⁹⁵Rh in the f5/2–p3/2–p1/2–g9/2 shell model with pairing and quadrupole forces

⁹⁵Rh is modelled as 17 protons outside an inert ⁷⁸Ni core, in the finite basis of the orbits 0f5/2, 1p3/2, 1p1/2 and 0g9/2 at ε = 0, 1.1, 2.5 and 4 MeV. They interact only through pairing of time-reversed states, with G = 0.25 MeV (so that a J = 0 pair in one orbit gains (j + ½)G), and the force −0.07 MeV·(r₁r₂/b²)² P₂(cos θ₁₂) between distinct nucleons, for oscillator orbitals of length b. Bound the ground-state energy E, the lowest of 2,293 levels.

After allowing for any numerical error, bounds are rounded outwards (lower ones down, upper ones up). Gaps come from the printed numbers, and each set of other percentages is rounded to sum to 100%, counting any unlisted rest.

Some diagonal elements of the interaction V, in MeV:
p3/2–p3/2, J = 0, 2: −0.78, 0.17
p3/2–p1/2, J = 1, 2: 0.28, 0.06
p3/2–g9/2, J = 3…6: −0.23, 0.10, 0.21, −0.13
p1/2–p1/2, J = 0: −0.25
p1/2–g9/2, J = 4, 5: 0, 0
g9/2–g9/2, J = 0, 2, 4, 6, 8: −1.76, −0.33, −0.01, 0.25, 0.09
Between J = 0 pairs in f5/2, p3/2, p1/2, g9/2, V ≈ [−1.07, −0.68, −0.77, −0.97; −0.68, −0.78, −0.75, −0.79; −0.77, −0.75, −0.25, −0.56; −0.97, −0.79, −0.56, −1.76].

Average over all determinants of (f5/2)⁶ (p3/2)⁴ (p1/2)² (g9/2)⁵. Pair counts times means of the unrounded V are 15·0.015 for f5/2–f5/2, 24·0.014 for f5/2–p3/2, 12·0.098 for f5/2–p1/2, 6·0.011 for p3/2–p3/2, 8·0.142 for p3/2–p1/2, 1·(−0.250) for p1/2–p1/2 and 10·0.029 for g9/2–g9/2, with a mean of 0 for the other 60 pairs. With Σε = 29.4, this centroid gives E ≤ 32.38.

H is the sum over 136 pairs of V + (ε₁ + ε₂)/16, whose lowest eigenvalues are at least −3.116 (J = 0⁺), −0.381 (J = 2⁺), −0.256 (J = 0⁺), −0.168 (J = 0⁺), −0.142 (J = 1⁺), −0.129 (J = 2⁺) and −0.081 (J = 2⁻). So E ≥ 136·(−3.116) ≥ −423.78. By Sasaki's bound one pair state holds at most (17 − 1)/2 = 8 pairs, so filling the multiplets gives E ≥ 8·(−3.116) + 40·(−0.381) + 8·(−0.256) + 8·(−0.168) + 24·(−0.142) + 40·(−0.129) + 8·(−0.081) ≥ −52.78.

Minimizing ⟨H⟩ over two-body density matrices that obey necessary conditions gives a lower bound. Coupled to good angular momentum, the matrix has 65 entries. D, Q and G require ⟨O†O⟩ ≥ 0 for O = aa, a†a† and a†a, and T1 and T2 require ⟨O†O + OO†⟩ ≥ 0 for a†a†a† and a†a†a, in blocks labelled by the rank and parity of O. Where a row's optimum clearly violates a block not yet imposed, one is named.
conditions | blocks, largest size | E ≥ | gap | violated eigenvalue | time
D | 13, 6 | −423.70 | 17716% | G(1⁺): −16 | 20 ms
DQ | 26, 6 | 4.65 | 983% | G(1⁺): −0.98 | 40 ms
DG | 29, 9 | 25.88 | 154% | Q(2⁺): −0.29 | 50 ms
DQG | 42, 9 | 28.06 | 69% | T2(3/2⁺): −0.17 | 70 ms
+T1 | 63, 16 | 28.10 | 67% | T2(3/2⁺): −0.13 | 0.2 s
+T2 | 88, 50 | 28.46 | 53% | – | 1 s
From above, Hartree–Fock (0.3 s) gives 31.62 and diagonalization in the better parity sector (1,129 states, 0.2 s) gives 29.82. So 28.46 ≤ E ≤ 29.82 MeV, with the lower bound from the +T2 row, whose own certificate isn't printed. Gaps to that upper bound are shares of 2.56 MeV, the trial state's gain below the centroid.

In the trial state, the DQG certificate's squares make up its gap of 1.76 MeV (G 77%, Q 23%). Of its 16 G blocks, these matter most. Listed, from unrounded values, are the lowest eigenvalue at the DQ optimum, the MeV lost if the block is dropped, its squares' value in the trial state, and the main transitions in its leading square.
block | eigenvalue | loss | value | transitions
(1⁺) | −0.98 | 0.14 | 0.39 | 53% f5/2→f5/2, 35% g9/2→g9/2, 11% p3/2→p3/2
(3⁺) | −0.98 | 0.027 | 0.32 | 47% f5/2→f5/2, 30% p1/2→f5/2, 18% g9/2→g9/2
(3⁻) | −0.63 | 0.023 | 0.09 | 58% g9/2→p3/2, 38% g9/2→f5/2
(4⁻) | −0.90 | 0.019 | 0.12 | 38% g9/2→p3/2, 27% g9/2→p1/2, 25% g9/2→f5/2
(2⁻) | −0.52 | 0.0097 | 0.02 | 97% g9/2→f5/2
(5⁻) | −0.90 | 0.0090 | 0.08 | 53% g9/2→f5/2, 25% g9/2→p1/2, 13% g9/2→p3/2
(2⁺) | −0.59 | 0.0070 | <0.001 | 34% p3/2→f5/2, 26% p1/2→f5/2, 20% p1/2→p3/2

The orbits' occupations (uncertified), and the number of pairs in the fullest J = 0 state, with I the total spin:
optimum | f5/2 | p3/2 | p1/2 | g9/2 | pairs | ⟨I²⟩
DQ | 5.39 | 3.43 | 1.44 | 6.74 | 10.46 | −265.9
DQG | 5.87 | 3.82 | 1.56 | 5.75 | 2.16 | 0.0
+T1 | 5.85 | 3.78 | 1.41 | 5.97 | 2.20 | 0.0
+T2 | 5.88 | 3.84 | 1.56 | 5.71 | 2.14 | 0.03
Hartree–Fock | 6.00 | 4.00 | 2.00 | 5.00 | 1.00 | 22.9
diagonalization | 5.92 | 3.88 | 1.65 | 5.54 | 1.63 | 24.8
The +T2 optimum is still no state, as an odd number of nucleons has ⟨I²⟩ ≥ 3/4.

Neighbouring nuclei, with the same H, have these two lower bounds and upper bound:
nucleus | DQG | +T2 | E ≤
⁹³Tc | 19.22 | 20.08 | 21.43
⁹⁴Ru | 23.52 | 24.16 | 24.23
⁹⁵Rh | 28.06 | 28.46 | 29.82
⁹⁶Pd | 32.78 | 32.98 | 33.02
⁹⁷Ag | 37.67 | 37.73 | 39.00
Removing a proton from ⁹⁵Rh changes E by −5.66 to −4.23 MeV. E(⁹⁴Ru) + E(⁹⁶Pd) − 2E(⁹⁵Rh) is between −2.50 and 0.33, which leaves its sign open.